LiH₃⁵⁺ as a chain with a short middle bond: a lower bound from the local energy, built term by term

An electron moves around these fixed nuclei, with positions (x, y, z) in bohr:
  1: charge 3 at (0, 0, −0.24)
  2: charge 1 at (0, 0, 1.06)
  3: charge 1 at (0, 0, 2.06)
  4: charge 1 at (0, 0, 3.36)
E is the ground-state energy. In atomic units, without the constant repulsion between the nuclei, H = −∇²/2 + V, where V is the sum over the nuclei of −(charge)/(distance from the nucleus). Write Δ for ∇².
A variational calculation with many Gaussians gives E ≈ −6.008 (computed). The task is to prove a lower bound without a basis set.

Terms that are alike share a coefficient, and are written as sums:
  Σ is over all the nuclei
  Σ_A is over nucleus 1
  Σ_B is over nucleus 2
  Σ_C is over nucleus 3
  Σ_D is over nucleus 4
  Σ_K is over the pair (2, 3), 1.0 apart
  Σ_L is over the pair (1, 2), 1.3 apart
  Σ_M is over the pair (3, 4), 1.3 apart
Inside a sum, a is the electron's distance from the first nucleus and b from the second. So |∇a| = 1 and Δa = 2/a, and c = ∇a·∇b is the cosine of the angle between the directions to the two nuclei. Also r² = x² + y² + z².

The local energy of φ = exp(−S) is
  W = Hφ/φ = V + ΔS/2 − |∇S|²/2.
For any state ψ, integration by parts gives ⟨ψ|H − W|ψ⟩ = ∫|∇ψ − ψ∇φ/φ|²/2 ≥ 0, so E ≥ inf W (Barta's inequality). Here S must be finite inside the region. It may have cusps, but no kink across a surface, which would add a delta function to W. W is concave in the coefficients of S, so optimizing them is a convex problem with one constraint for each configuration, and only a few constraints are active. Adding a multiple of f to S changes W at the rate Δf/2 − ∇S·∇f. It can raise the best bound by at most its coefficient times the sum of these rates, weighted by the active constraints' Lagrange multipliers. Limits are for ε → 0⁺. Where W diverges, the constraint is that its leading coefficient is not negative, and the rates are those of that coefficient. The rates use the printed coefficients. Multipliers and optimized values are only computed. The multipliers add up to 1, apart from those where W diverges, and negligible ones are left out. “Proved” means that W ≥ the bound was verified for all configurations by interval arithmetic on boxes, with 1/r as a coordinate far away, and with each pole bounded through its coefficient. Proved bounds are rounded down, and the gaps and their percentages come from the bounds and E as printed.

Start with S = α Σ_A(a) + β Σ_B(a) + γ Σ_C(a) + δ Σ_D(a), a product of orbitals on all the nuclei. W's poles at the nuclei must not be negative, so α ≥ 3, β ≥ 1, γ ≥ 1 and δ ≥ 1. But far away all the ∇a are parallel, so |∇S|² tends to at least 36, and the best bound is only −18. S needs each cusp only near its own nucleus.

Each new term comes from a scan of simple ones, with additive constants sized from the variational calculation. Every candidate in turn is added, with all the coefficients roughly optimized, and one is picked by how close its bound comes to the computed E, with a penalty for a long formula. The other candidates shown are sampled afterwards, favouring those that gain, but leaving out any that beat it or nearly tie. Pairs of the candidates shown are tried too, though some may be skipped. A pair is kept only if it looks clearly better than those tried that include the term picked and have no tiny coefficient. The search also tries dropping a term that it added earlier. These tries are reported only when they are adopted.

Round 1. About 330 candidates are tried for a term ηf, including these:
  f = Σ_M(a/(a + b)), Δf = Σ_M(2/(a(a + b)) − 2(2 + c)/(a + b)² − 2a/(b(a + b)²) + 4a(1 + c)/(a + b)³).
  f = Σ_K(b/(0.5 + a)), Δf = Σ_K(2/(b(0.5 + a)) − 2b/(a(0.5 + a)²) − 2c/(0.5 + a)² + 2b/(0.5 + a)³).
  f = Σ_B(ln(0.5 + a)), Δf = Σ_B(2/(a(0.5 + a)) − 1/(0.5 + a)²).
  f = Σ_M(ln(a² + b²)), Δf = Σ_M(12/(a² + b²) − 4a²/(a² + b²)² − 4b²/(a² + b²)² − 8abc/(a² + b²)²).
  f = Σ_K(b/(0.1 + a)), Δf = Σ_K(2/(b(0.1 + a)) − 2b/(a(0.1 + a)²) − 2c/(0.1 + a)² + 2b/(0.1 + a)³).
  f = ln(10 Σ_A(exp(−1.5a)) + Σ_B(exp(−1.5a)) + Σ_C(exp(−1.5a)) + Σ_D(exp(−1.5a))).
With all the coefficients optimized again:
  f | best η | bound
  Σ_M(a/(a + b)) | no gain (meaning under about 1% of what is left to gain)
  Σ_K(b/(0.5 + a)) | −0.74 | −11.31
  Σ_B(ln(0.5 + a)) | 3.1 | −6.42
  Σ_M(ln(a² + b²)) | no gain
  Σ_K(b/(0.1 + a)) | −0.081 | −11.65
  ln(10 Σ_A(exp(−1.5a)) + Σ_B(exp(−1.5a)) + Σ_C(exp(−1.5a)) + Σ_D(exp(−1.5a))) | −2.2 | −6.08
Keep ln(10 Σ_A(exp(−1.5a)) + Σ_B(exp(−1.5a)) + Σ_C(exp(−1.5a)) + Σ_D(exp(−1.5a))), so that S = α Σ_A(a) + β Σ_B(a) + γ Σ_C(a) + δ Σ_D(a) + η ln(10 Σ_A(exp(−1.5a)) + Σ_B(exp(−1.5a)) + Σ_C(exp(−1.5a)) + Σ_D(exp(−1.5a))).
With η = −2.2, δ = −0.5, γ = 0.78, β = −0.22 and α = −0.218, E ≥ −6.078 is proved, which leaves a gap of 0.070 to the computed E.
At the optimum, the active constraints are:
  (1) (0.46, 0, 0.03), 0.53 from nucleus 1: multiplier 0.708
  (2) (0, 0, −0.42), 0.18 from nucleus 1: multiplier 0.29
  (3) (0, 0, 0.29), 0.53 from nucleus 1: multiplier 0.002
  (4) (ε, 0, 1.06), on nucleus 2: εW → β − 0.56η − 1 (to three digits), multiplier 0.034

Round 2. About 330 candidates are tried for a term ζf, including these:
  f = ln(Σ(a)), for which, with m for the sum, ∇m = Σ((1)∇a), Δm = Σ(2/a) and Δf = Δm/m − |∇m|²/m².
  f = Σ_L(ln(a + b)), Δf = Σ_L(2/(a(a + b)) + 2/(b(a + b)) − 2(1 + c)/(a + b)²).
  f = Σ_K(ab/(a + b)), Δf = Σ_K(2a/(b(a + b)) + 2b/(a(a + b)) + 2c/(a + b) − 2a(2 + c)/(a + b)² − 2b(2 + c)/(a + b)² + 4ab(1 + c)/(a + b)³).
  f = Σ_L((a − b)²/(a + b)²), Δf = Σ_L(4(a − b)/(a(a + b)²) − 4(a − b)/(b(a + b)²) + 4(1 − c)/(a + b)² − 4(a − b)²/(a(a + b)³) − 4(a − b)²/(b(a + b)³) + 12(1 + c)(a − b)²/(a + b)⁴).
With all the coefficients optimized again:
  f | rates at (1), (2), (3), (4) | weighted sum | best ζ | bound
  ln(Σ(a)) | 0.24, −0.84, 1.4, 0.22 | −0.063 | −0.63 | −6.049
  Σ_L(ln(a + b)) | −0.33, −0.76, 2.5, 0.77 | −0.42 | −0.11 | −6.047
  Σ_K(ab/(a + b)) | 0.523, −1.37, 2.06, 1.00 | 0.011 | no gain
  Σ_L((a − b)²/(a + b)²) | 1.9, −1.9, 3.4, −3.1 | 0.70 | 0.016 | −6.068
Keep Σ_L(ln(a + b)), so that S = α Σ_A(a) + β Σ_B(a) + γ Σ_C(a) + δ Σ_D(a) + η ln(10 Σ_A(exp(−1.5a)) + Σ_B(exp(−1.5a)) + Σ_C(exp(−1.5a)) + Σ_D(exp(−1.5a))) + ζ Σ_L(ln(a + b)).
With ζ = −0.1, η = −2.2, δ = 0.07, γ = −0.06, β = 0.1186 and α = −0.164, E ≥ −6.048 is proved, which leaves a gap of 0.040.
At the optimum, the active constraints are:
  (1) (0.7, 0, 0.11), 0.78 from nucleus 1: multiplier 0.44
  (2) (0, 0, −0.51), 0.27 from nucleus 1: multiplier 0.34
  (3) (0, 0, 0.17), 0.41 from nucleus 1: multiplier 0.22
  (4) (ε, 0, −0.24), on nucleus 1: εW → α − 1.47η + 0.769ζ − 3 (to three digits), multiplier 0.6

Round 3. About 320 candidates are tried for a term κf, including these:
  f = Σ_L(1/(a² + b²)), Δf = Σ_L(−12/(a² + b²)² + 8a²/(a² + b²)³ + 8b²/(a² + b²)³ + 16abc/(a² + b²)³).
  f = ln(0.03 Σ_A(exp(−3a)) + Σ_B(exp(−3a)) + Σ_C(exp(−3a)) + Σ_D(exp(−3a))).
  f = ln(Σ_A(exp(−6a)) + Σ_B(exp(−6a)) + 10 Σ_C(exp(−6a)) + Σ_D(exp(−6a))).
  f = Σ_C(1/(0.5 + a²)), Δf = Σ_C(8a²/(0.5 + a²)³ − 6/(0.5 + a²)²).
  f = ln(0.5 Σ_A(exp(−6a)) + Σ_B(exp(−6a)) + Σ_C(exp(−6a)) + Σ_D(exp(−6a))).
  f = ln(Σ_A(exp(−1.5a)) + Σ_B(exp(−1.5a)) + 30 Σ_C(exp(−1.5a)) + Σ_D(exp(−1.5a))).
One more from the sample is left out, because its weighted sum of rates is unreliable.
With all the coefficients optimized again:
  f | rates at (1), (2), (3), (4) | weighted sum | best κ | bound
  Σ_L(1/(a² + b²)) | 1.2, 1.7, −8.2, 0 | −0.70 | −0.019 | −6.039
  ln(0.03 Σ_A(exp(−3a)) + Σ_B(exp(−3a)) + Σ_C(exp(−3a)) + Σ_D(exp(−3a))) | 0.75, 2.2, −8.2, −1.8 | −1.8 | −0.016 | −6.024
  ln(Σ_A(exp(−6a)) + Σ_B(exp(−6a)) + 10 Σ_C(exp(−6a)) + Σ_D(exp(−6a))) | 11, −3.3, 3.6, −6.0 | 0.91 | 0.011 | −6.038
  Σ_C(1/(0.5 + a²)) | 0.0160, 0.336, −0.568, 0 | −0.0037 | −0.65 | −6.044
  ln(0.5 Σ_A(exp(−6a)) + Σ_B(exp(−6a)) + Σ_C(exp(−6a)) + Σ_D(exp(−6a))) | 12, −3.3, 5.3, −6.0 | 1.7 | 0.0079 | −6.037
  ln(Σ_A(exp(−1.5a)) + Σ_B(exp(−1.5a)) + 30 Σ_C(exp(−1.5a)) + Σ_D(exp(−1.5a))) | 0.16, 1.8, −3.0, −0.71 | −0.40 | −0.062 | −6.023
Keep ln(Σ_A(exp(−1.5a)) + Σ_B(exp(−1.5a)) + 30 Σ_C(exp(−1.5a)) + Σ_D(exp(−1.5a))), so that S = α Σ_A(a) + β Σ_B(a) + γ Σ_C(a) + δ Σ_D(a) + η ln(10 Σ_A(exp(−1.5a)) + Σ_B(exp(−1.5a)) + Σ_C(exp(−1.5a)) + Σ_D(exp(−1.5a))) + ζ Σ_L(ln(a + b)) + κ ln(Σ_A(exp(−1.5a)) + Σ_B(exp(−1.5a)) + 30 Σ_C(exp(−1.5a)) + Σ_D(exp(−1.5a))).
With κ = −0.062, ζ = −0.11, η = −1.66, δ = 0.17, γ = −0.264, β = 0.1872 and α = 0.5941, E ≥ −6.0232 is proved, which leaves a gap of 0.015.
At the optimum, the active constraints are:
  (1) (0.59, 0, −0.1), 0.61 from nucleus 1: multiplier 0.562
  (2) (0, 0, −0.53), 0.29 from nucleus 1: multiplier 0.25
  (3) (0, 0, 0.01), 0.25 from nucleus 1: multiplier 0.18
  (4) (0, 0, 1.2), 0.14 from nucleus 2: multiplier 0.008
  (5) (ε, 0, −0.24), on nucleus 1: εW → α − 1.47η + 0.769ζ − 0.715κ − 3 (to three digits), multiplier 0.46

Round 4. About 320 candidates are tried for a term νf, including these:
  f = Σ_K(ln(0.5 + ab)), Δf = Σ_K(2a/(b(0.5 + ab)) + 2b/(a(0.5 + ab)) + 2c/(0.5 + ab) − a²/(0.5 + ab)² − b²/(0.5 + ab)² − 2abc/(0.5 + ab)²).
  f = Σ_C(ln(0.5 + a²)), Δf = Σ_C(6/(0.5 + a²) − 4a²/(0.5 + a²)²).
  f = ln(Σ(1/(2 + a)²)), for which, with m for the sum, ∇m = Σ((−2/(2 + a)³)∇a), Δm = Σ(6/(2 + a)⁴ − 4/(a(2 + a)³)) and Δf = Δm/m − |∇m|²/m².
  f = Σ_L((a − b)³), Δf = Σ_L(−6a²/b + 30a + 6b²/a − 30b − 12ac + 12bc).
With all the coefficients optimized again:
  f | rates at (1), (2), (3), (4), (5) | weighted sum | best ν | bound
  Σ_K(ln(0.5 + ab)) | −0.28, −2.6, 3.9, 5.0, 0 | −0.065 | −0.30 | −6.0160
  Σ_C(ln(0.5 + a²)) | −0.0345, −2.11, 2.68, 4.88, 0 | −0.025 | −0.36 | −6.0143
  ln(Σ(1/(2 + a)²)) | 0.660, 0.575, −1.13, −2.20, −0.584 | 0.025 | 0.043 | −6.0226
  Σ_L((a − b)³) | −4.9, 14, −14, −33, 5.1 | 0.31 | 0.00091 | −6.0228
Keep Σ_C(ln(0.5 + a²)), so that S = α Σ_A(a) + β Σ_B(a) + γ Σ_C(a) + δ Σ_D(a) + η ln(10 Σ_A(exp(−1.5a)) + Σ_B(exp(−1.5a)) + Σ_C(exp(−1.5a)) + Σ_D(exp(−1.5a))) + ζ Σ_L(ln(a + b)) + κ ln(Σ_A(exp(−1.5a)) + Σ_B(exp(−1.5a)) + 30 Σ_C(exp(−1.5a)) + Σ_D(exp(−1.5a))) + ν Σ_C(ln(0.5 + a²)).
With ν = −0.36, κ = −0.098, ζ = −0.052, η = −1.761, δ = −0.33, γ = 0.571, β = 0.0637 and α = 0.375, E ≥ −6.0146 is proved, which leaves a gap of 0.0066.

In all, S = 0.375 Σ_A(a) + 0.0637 Σ_B(a) + 0.571 Σ_C(a) − 0.33 Σ_D(a) − 1.761 ln(10 Σ_A(exp(−1.5a)) + Σ_B(exp(−1.5a)) + Σ_C(exp(−1.5a)) + Σ_D(exp(−1.5a))) − 0.052 Σ_L(ln(a + b)) − 0.098 ln(Σ_A(exp(−1.5a)) + Σ_B(exp(−1.5a)) + 30 Σ_C(exp(−1.5a)) + Σ_D(exp(−1.5a))) − 0.36 Σ_C(ln(0.5 + a²))
gives E ≥ −6.0146. The gap is 0.11% of the binding energy, −E.